Eight strictly correlated electrons in a power-law cloud with a dome-shaped core

In continuous three-dimensional space, eight electrons have a density ρ that is the sum of a part ∝ (1 − r²/4) for r < 2, holding 1, and a part ∝ (1 + r²/100)⁻⁴, holding 7. Pairs at distance d repel with w = 1/d. V is the least mean repulsion of any plan, a joint distribution of the 8 positions with density ρ.

Bounds on V are rounded outwards (lower ones down, upper ones up), and percentages come from the printed numbers unless stated otherwise. Each ⟨1/r⟩_k is rounded up.

A simple plan puts electron k in the k-th concentric shell of unit charge, in a random direction. By Newton's theorem it sees the inner ones as central charges, so V ≤ Σ(k − 1)⟨1/r⟩_k ≤ 1·0.372 + 2·0.218 + 3·0.168 + 4·0.136 + 5·0.112 + 6·0.0883 + 7·0.0589 ≤ 3.36.

Upper bounds. The mean number N(r) within r is 1, 2, … at r = 1.72, 3.89, 5.33, 6.67, 8.15, 10.0, 13.1. Cut ρ into 1600 thin shells of equal weight, deal them into 200 equally likely configurations, optimize each one's angles and rotate it at random. Placing electrons at N(r) = t, 1 + t, 2 + t, … for 0 < t < 1 gives V ≤ 2.8657, the zigzag t, 2 − t, 2 + t, 4 − t, 4 + t, … gives 2.8353, and annealing the deal gives 2.8343 (4 s).

Lower bounds. Suppose w ≥ g = u(r) + u(r′) + Σ_{l≤L} K_l(r, r′) P_l(cos θ) at all radii and mutual angles θ, where each kernel K_l is positive semidefinite. Summed over all pairs and self-pairs, its term is a sum of squared multipole moments, which average at least those of ρ (zero for l > 0). So V ≥ 7∫ρu + ½∬ρρK₀ − ½Σ∫ρK_l(r, r). A semidefinite program finds g in 18 radial splines, and interval arithmetic checks it everywhere, lowering it slightly where needed. Gaps to the best plan are relative to its repulsion:
L | unknowns | V ≥ | gap | time | g at r = r′ = 6.7
0 | 171 | 2.3388 | 17% | 3 s | 0.0746
1 | 342 | 2.7965 | 1.3% | 6 s | 0.1038 + 0.0375 cos θ
2 | 513 | 2.8308 | 0.12% | 8 s | 0.1121 + 0.0508 cos θ + 0.0133 P₂
3 | 684 | no gain | 0.12% | 12 s | 0.1121 + 0.0508 cos θ + 0.0133 P₂
4 | 855 | no gain | 0.12% | 14 s | 0.1121 + 0.0507 cos θ + 0.0133 P₂
Terms of g under 0.00005 in size are left out.

So 2.8308 ≤ V ≤ 2.8343. What follows is uncertified. In the best plan, multipole fluctuations account for 5% of the unrounded gap (l = 0), 15% (l = 1) and 18% (l = 2). The rest is any other l, w − g on the plan's pairs, and discretization.

The bound's derivative approximates the Kantorovich potential v = δV/δρ; a trap −v would balance the repulsion. The last three columns are averages over the best plan, for an electron at r and for the count within r:
r | N(r) | ρ | v − v(21) | r² × outward force | distance to nearest neighbour | count's variance
0.87 | 0.20 | 0.066 | 0.961 | 0.05 | 4.4 | 0.16
1.3 | 0.56 | 0.048 | 0.930 | 0.14 | 3.9 | 0.25
2.6 | 1.36 | 0.0044 | 0.802 | 0.70 | 3.8 | 0.23
4.1 | 2.13 | 0.0030 | 0.654 | 1.57 | 4.6 | 0.32
5.1 | 2.83 | 0.0023 | 0.567 | 2.13 | 5.3 | 0.44
6.2 | 3.65 | 0.0015 | 0.483 | 2.70 | 6.4 | 0.70
7.2 | 4.38 | 0.0011 | 0.418 | 3.15 | 7.3 | 0.36
8.4 | 5.15 | 0.00067 | 0.351 | 3.65 | 8.2 | 0.43
9.8 | 5.89 | 0.00038 | 0.284 | 4.17 | 9.3 | 0.38
12 | 6.71 | 0.00016 | 0.199 | 4.85 | 11 | 0.20
15 | 7.34 | 5.1×10⁻⁵ | 0.112 | 5.49 | 13 | 0.22
21 | 7.80 | 6.6×10⁻⁶ | 0 | 6.07 | 19 | 0.16

How closely the rounded series for g follow w at r = r′ = 6.7 (rounded and not yet lowered, they can slightly exceed it):
θ | w | L = 1 | L = 2 | L = 4
15° | 0.5717 | 0.1400 | 0.1731 | 0.1730
30° | 0.2883 | 0.1363 | 0.1644 | 0.1643
45° | 0.1950 | 0.1303 | 0.1513 | 0.1513
60° | 0.1493 | 0.1226 | 0.1358 | 0.1358
75° | 0.1226 | 0.1135 | 0.1199 | 0.1199
90° | 0.1055 | 0.1038 | 0.1055 | 0.1055
105° | 0.0941 | 0.0941 | 0.0936 | 0.0937
120° | 0.0862 | 0.0851 | 0.0850 | 0.0851
150° | 0.0773 | 0.0713 | 0.0764 | 0.0765
180° | 0.0746 | 0.0663 | 0.0746 | 0.0747

Each program's dual is a relaxed pair distribution. In any plan 8 + 2⟨Σ_{i<j} P_l(cos θ)⟩ is a mean square, but these distributions need to keep it nonnegative only for l ≤ L:
l | L = 1 | L = 2 | L = 4 | plan
1 | 0.3 | 0.1 | 0.1 | 0.05
2 | −14 | 3 | 3 | 2.7
3 | 15 | 0.7 | 1.6 | 0.2
4 | 21 | 25 | 25 | 26
5 | −0.6 | −3 | −2.2 | 0.7
6 | 4 | 13 | 13 | 10

Some of the plan's configurations, as radii and angles from the outermost, with their repulsion before rounding:
48 at 0°, 8.5 at 178°, 7.8 at 85°, 7.8 at 84°, 5.7 at 95°, 5.6 at 92°, 3.4 at 2°, 0.69 at 179°: repulsion 2.69
19 at 0°, 10 at 135°, 9.7 at 125°, 8.0 at 105°, 5.6 at 82°, 4.0 at 59°, 3.5 at 50°, 1.0 at 177°: repulsion 2.82
17 at 0°, 11 at 147°, 9.3 at 113°, 7.6 at 100°, 6.0 at 87°, 4.4 at 70°, 2.8 at 37°, 1.2 at 177°: repulsion 2.84
15 at 0°, 12 at 158°, 8.5 at 103°, 7.9 at 98°, 5.9 at 85°, 5.1 at 79°, 2.3 at 25°, 1.4 at 178°: repulsion 2.86
13 at 0°, 13 at 175°, 7.1 at 92°, 7.1 at 92°, 6.4 at 88°, 6.4 at 89°, 1.8 at 5°, 1.6 at 180°: repulsion 2.89